Testing the textbook uncertainty estimate for a three-term power-law potential in four dimensions

(a) A particle in four dimensions has H = −∇² + V with V = 2r² + 4r − 10/r (ħ²/2m = 1). E₀ is its lowest energy. The kinetic energy here is at least 4/⟨r²⟩. Let C be the minimum over s > 0 of F = 4/s² + V(s). Prove or refute the claim E₀ ≥ C.
(b) E₀ is its lowest energy with angular momentum ℓ = 1. The kinetic energy here is at least 9/⟨r²⟩. Let C be the minimum over s > 0 of F = 9/s² + V(s). The rest is as in (a).
(c) E₀ is its lowest energy with angular momentum ℓ = 3. The kinetic energy here is at least 25/⟨r²⟩. Let C be the minimum over s > 0 of F = 25/s² + V(s). The rest is as in (a).

Bounds, including those on C, are rounded outwards (lower ones down, upper ones up). Gaps and percentages come from the rounded numbers as printed.

(a) The ground state has no node, so work among radial states. Here ∇²ψ = ψ″ + 3ψ′/r, with weight r³.

Jensen's inequality would settle it if V were convex in r², but 4r and −10/r are concave in it. Here F = 2s² + 4s − 10/s + 4/s², and
  s²(F + 5/2) = 2s⁴ + 4s³ + 5s²/2 − 10s + 4 = 2(s² + s − 21/20)² + (47/10)(s − 29/47)² + 53/9400 ≥ 0
while F(2/3) = 8/9 + 8/3 − 15 + 9 = −22/9 < −2.444. So C is at most that, and at least −5/2 = −2.5.

The state ψ = e^(−ar) has ⟨rⁿ⁺¹⟩/⟨rⁿ⟩ = (n + 4)/(2a), and kinetic energy a². So ⟨H⟩ = a² + 10/a² + 8/a − 20a/3, which has a minimum near a = 3.79, and a = 4 gives E₀ ≤ 16 + 5/8 + 2 − 80/3 = −193/24 < −8.041. That is less than C, so the claim is false.

A valid lower bound. For real W(r), integrating ‖ψ′ + Wψ‖² by parts gives H = A†A + U, with A = d/dr + W and U = V + div W − W², where div W = W′ + 3W/r (it is enough to treat ψ that vanish near r = 0). As A†A ≥ 0, E₀ ≥ inf U, and a number lies under U if the difference can be written with no negative term. With W = br + a, U = (2 − b²)r² + (4 − 2ab)r + 4b − a² + (3a − 10)/r, and inf U is largest near a = 3.33 and b = 0.813. For W = 4r/5 + 10/3,
  div W = 16/5 + 10/r and W² = 16r²/25 + 16r/3 + 100/9
  U = 34r²/25 − 4r/3 − 356/45
  U + 6302/765 = 34r²/25 − 4r/3 + 50/153 = (34/25)(r − 25/51)² ≥ 0
so E₀ ≥ −6302/765 > −8.238.

So −8.238 ≤ E₀ ≤ −8.041, a gap of 1.4% of the kinetic energy (14.2). Numerically (uncertified) E₀ ≈ −8.1564. On the same scale the lower bound misses it by 0.57%, and the upper by 0.81%. C ≈ −2.4816 lies above the numerical E₀ by 40% of that scale.

(b) Writing ψ = rYf(r), with Y a spherical harmonic, makes f a radial function in 6 dimensions, with ∇²f = f″ + 5f′/r and weight r⁵.

Jensen's inequality would settle it if V were convex in r², but 4r and −10/r are concave in it. Here F = 2s² + 4s − 10/s + 9/s², and
  s²(F − 5) = 2s⁴ + 4s³ − 5s² − 10s + 9 = (s − 1)²(2s² + 8s + 9) ≥ 0
while F(1) = 2 + 4 − 10 + 9 = 5. So C is exactly that.

Take f = φ = r e^(−9r/2), so that f′/φ = 1/r − 9/2. Averaging over the normalized φ², ⟨rⁿ⁺¹⟩/⟨rⁿ⟩ = (n + 8)/9, so ⟨1/r²⟩ = 27/14, ⟨1/r⟩ = 9/7, ⟨r⟩ = 8/9 and ⟨r²⟩ = 8/9. Then
  kinetic = ⟨81/4 − 9/r + 1/r²⟩ = 81/4 − 81/7 + 27/14 = 297/28
  potential = ⟨2r² + 4r − 10/r⟩ = 16/9 + 32/9 − 90/7 = −158/21
and E₀ ≤ 297/28 − 158/21 = 37/12 < 3.084. That is less than C, so the claim is false.

A valid lower bound. For real W(r), integrating ‖f′ + Wf‖² by parts gives H = A†A + U, with A = d/dr + W and U = V + div W − W², where div W = W′ + 5W/r (it is enough to treat f that vanish near r = 0). With W = br + a, U = (2 − b²)r² + (4 − 2ab)r + 6b − a² + (5a − 10)/r, and inf U is largest near a = 2.00 and b = 1.23. For W = 31r/25 + 2,
  div W = 186/25 + 10/r and W² = 961r²/625 + 124r/25 + 4
  U = 289r²/625 − 24r/25 + 86/25
  U − 147/50 = 289r²/625 − 24r/25 + 1/2 = (288/625)(r − 25/24)² + r²/625 ≥ 0
so E₀ ≥ 147/50 = 2.94.

So 2.940 ≤ E₀ ≤ 3.084, a gap of 1.4% of the kinetic energy (9.98). Numerically (uncertified) E₀ ≈ 2.9957. On the same scale the lower bound misses it by 0.56%, and the upper by 0.88%. C = 5 lies above the numerical E₀ by 20% of that scale.

(c) Writing ψ = r³Yf(r), with Y a spherical harmonic, makes f a radial function in 10 dimensions, with ∇²f = f″ + 9f′/r and weight r⁹.

Jensen's inequality would settle it if V were convex in r², but 4r and −10/r are concave in it. Here F = 2s² + 4s − 10/s + 25/s², and
  s²(F − 239/16) = 2s⁴ + 4s³ − 239s²/16 − 10s + 25 = s(s − 3/2)²(2s + 10) + (169/16)(s − 20/13)² ≥ 0
while F(3/2) = 9/2 + 6 − 20/3 + 100/9 = 269/18 < 14.945. So C is at most that, and at least 239/16 > 14.937.

The state f = e^(−a²r²/2) has ⟨rⁿ⁺²⟩/⟨rⁿ⟩ = (n + 10)/(2a²) and ⟨r⟩ = 315√π/(256a), and kinetic energy 5a². So ⟨H⟩ = 5a² + 10/a² + 315√π/(64a) − 175√π·a/64, which has a minimum near a = 1.49, and a = 3/2 gives E₀ ≤ 45/4 + 40/9 + 105√π/32 − 525√π/128 < 14.241. That is less than C, so the claim is false.

A valid lower bound. For real W(r), integrating ‖f′ + Wf‖² by parts gives H = A†A + U, with A = d/dr + W and U = V + div W − W², where div W = W′ + 9W/r (it is enough to treat f that vanish near r = 0). With W = a, U = 2r² + 4r − a² + (9a − 10)/r, and inf U is largest near a = 3.21. For W = 3,
  div W = 27/r and W² = 9
  U = 2r² + 4r − 9 + 17/r
  r(U − 25/2) = 2r³ + 4r² − 43r/2 + 17 = (r − 3/2)²(2r + 2) + 8(r − 5/4)² ≥ 0
so E₀ ≥ 25/2 = 12.5.

So 12.500 ≤ E₀ ≤ 14.241, a gap of 16% of the kinetic energy (11.1). Numerically (uncertified) E₀ ≈ 14.1734. On the same scale the lower bound misses it by 15%, and the upper by 0.61%. C ≈ 14.9419 lies above the numerical E₀ by 6.9% of that scale.